Blume–Capel model on the close-packed bilayer, with J₁, J₁′ and D

The infinite close-packed bilayer consists of the integer points (x, y, z) with z = 0 or 1 and x − y ≡ z mod 3, with metric R² = x² + xy + y² + 2z². Each site has a spin S = 0 or ±1, and H = Σ J SᵢSⱼ + Σ D Sᵢ², counting each pair once, with couplings labelled by symmetry class.

class | R² | example | pairs per site
1 | 3 | (0,0,0) to (1,1,0), Δz = 0 | 3
1′ | 3 | (0,0,0) to (1,0,1), Δz = ±1 | 3/2

Bound the ground-state energy per site, E₀, for (J₁, J₁′, D) = (2, −1, 2), (4, 1, 1), (1, −1, 1) and (1, −1, 2).

With spatial averages Q = ⟨S²⟩ and C = ⟨SᵢSⱼ⟩, the energy per site is E = 3J₁C₁ + (3/2)J₁′C₁′ + DQ. An inequality that holds in every state of a small cluster can be averaged over all the cluster's symmetry images. That makes it a linear constraint on these moments in any configuration, periodic or not. Below, a, b, c, … are the values on a cluster's sites, in order, and brackets give the classes of their pairs. Each step adds a constraint that the last optimum violates, and minimizes E again. The steps were picked from a wider search, with the final certificate known.

For (2, −1, 2), E = 2Q + 6C₁ − (3/2)C₁′. Term by term, E ≥ −15/2 at the moments (Q, C₁, C₁′) = (0, −1, 1).
On the pair a (0,0,0), b (1,0,1) [in class 1′], the integer N = a−b has ⟨N⟩ = 0 and ⟨N²⟩ = 2Q − 2C₁′, so N(N−1) ≥ 0 gives L₁ = Q − C₁′ ≥ 0. It was −1 at the last optimum; now linear programming gives E ≥ −6 at (0, −1, 0).
On (0,0,0), (1,1,0) [in class 1], a² + b² + 2ab ≥ 0 in all 3² states, so L₂ = Q + C₁ ≥ 0. It was −1; now E ≥ −11/2 at (1, −1, 1).
On the equilateral triangle a (0,0,0), b (1,1,0), c (1,0,1) [ab in class 1; ac, bc in 1′], (a+b−2c)(a+b−2c−1) ≥ 0 gives L₃ = 3Q + C₁ − 4C₁′ ≥ 0. It was −2; now E ≥ −19/4 at (1, −1, 1/2).
On (0,0,0), (1,1,0), (−1,2,0) [all pairs in class 1], ab + ac + bc ≥ −1 in all 3³ states, so L₄ = 1 + 3C₁ ≥ 0. It was −2; now E ≥ −19/12 at (1/3, −1/3, 1/6).
On the sites of L₄, a² + b² + c² + 2ab + 2ac + 2bc ≥ 0 in all 3³ states, so L₅ = Q + 2C₁ ≥ 0. It was −1/3; now E ≥ −31/24 at (2/3, −1/3, 5/12).
On the regular tetrahedron a (2,−1,0), b (0,0,0), c (1,1,0), d (1,0,1) [ab, ac, bc in 1; ad, bd, cd in 1′], a² + b² + c² + 2ab + 2ac − ad + 2bc − bd − cd ≥ 0 in all 3⁴ states, so L₆ = Q + 2C₁ − C₁′ ≥ 0. It was −5/12; now E ≥ −2/3 at (2/3, −1/3, 0).
The certificate is E + 2/3 = (2/3)L₄ + (1/2)L₅ + (3/2)L₆, in which no term is negative. From above, a search of periodic cells suggests S = −1 where 3x + z ≡ 0, 1 mod 9; S = +1 for 3, 7; otherwise S = 0 (6-site cell). Per cell SᵢSⱼ sums to −6 over 18 and 0 over 9 pairs, which matches the optimum, so E₀ = −2/3.
Relative to the ordering energy (a uniformly random configuration’s energy minus this one’s), 4/3 + 2/3 = 2, the gap went 342%, 267%, 242%, 204%, 46%, 31%, 0, and dropping one constraint reopens it to 17% (L₄), 8.3% (L₅) or 31% (L₆). As C₁′ = L₅ − L₆, any configuration within ε of E₀ has −(2/3)ε ≤ C₁′ ≤ 2ε.

For (4, 1, 1), E = Q + 12C₁ + (3/2)C₁′. With L₁ to L₆, E ≥ −29/6 at (2/3, −1/3, −1).
On the sites of L₃, a² + b² + 2c² + 2ab + 3ac + 3bc ≥ 0 in all 3³ states, so L₇ = 2Q + C₁ + 3C₁′ ≥ 0. It was −2; now E ≥ −23/6 at (2/3, −1/3, −1/3).
On the sites of L₆, a² + b² + c² + 2ab + 2ac + ad + 2bc + bd + cd ≥ 0 in all 3⁴ states, so L₈ = Q + 2C₁ + C₁′ ≥ 0. It was −1/3; now E ≥ −7/2 at (1, −1/3, −1/3).
The certificate is E + 7/2 = 3L₄ + (3/2)L₈ + (1/2)(1 − Q). Take S = −1 where x + y ≡ 0 mod 2; otherwise S = +1 (4-site cell). Per cell SᵢSⱼ sums to −4 over 12 and −2 over 6 pairs, which matches the optimum, so E₀ = −7/2.
Relative to the ordering energy, 2/3 + 7/2 = 25/6, the gap went 32%, 8.0%, 0, and dropping one constraint reopens it to 36% (L₄) or 8.0% (L₈). For general couplings the multipliers are J₁ − J₁′ on L₄, 3J₁′/2 on L₈ and (3J₁′ − 2D)/2 on (1 − Q). Varying J₁′ alone, the proof holds for 2/3 ≤ J₁′ ≤ 4. Below 2/3 the structure is beaten by S = −1 where 3x + z ≡ 0, 1 mod 9; S = +1 for 3, 7; otherwise S = 0 (6-site cell), with moments (2/3, −1/3, 0).

For (1, −1, 1), E = Q + 3C₁ − (3/2)C₁′. With L₁ to L₈, E ≥ −1/2 at (1, −1/3, 1/3).
The certificate is E + 1/2 = (3/2)L₆ + (1/2)(1 − Q). Take S = −1 where x + y + z ≡ 0 mod 2; otherwise S = +1 (4-site cell). Per cell SᵢSⱼ sums to −4 over 12 and 2 over 6 pairs, which matches the optimum, so E₀ = −1/2.
Relative to the ordering energy, 2/3 + 1/2 = 7/6, dropping one constraint reopens the gap to 43% (L₆). The simpler choice of S = 0 everywhere has moments (0, 0, 0), so the certificate's nonzero term is 1 − Q = 1, and it lies (1/2)·1 = 1/2 above the lower bound.

For (1, −1, 2), E = 2Q + 3C₁ − (3/2)C₁′. With L₁ to L₈, E ≥ 0 at (0, 0, 0).
The certificate is E = (3/2)L₆ + (1/2)Q. Take S = 0 everywhere. Per cell SᵢSⱼ sums to 0 over 6 and 0 over 3 pairs, which matches the optimum, so E₀ = 0.
Relative to the ordering energy, 4/3, dropping one constraint reopens the gap to 22% (L₆). For general couplings the multipliers are (18J₁ − 3J₁′)/14 on L₆, (3J₁ + 3J₁′)/7 on L₇ and (14D − 30J₁ − 9J₁′)/14 on Q. Varying J₁′ alone, the proof holds for −1 ≤ J₁′ ≤ −2/9.

The searches whose results were kept took 0.2 s.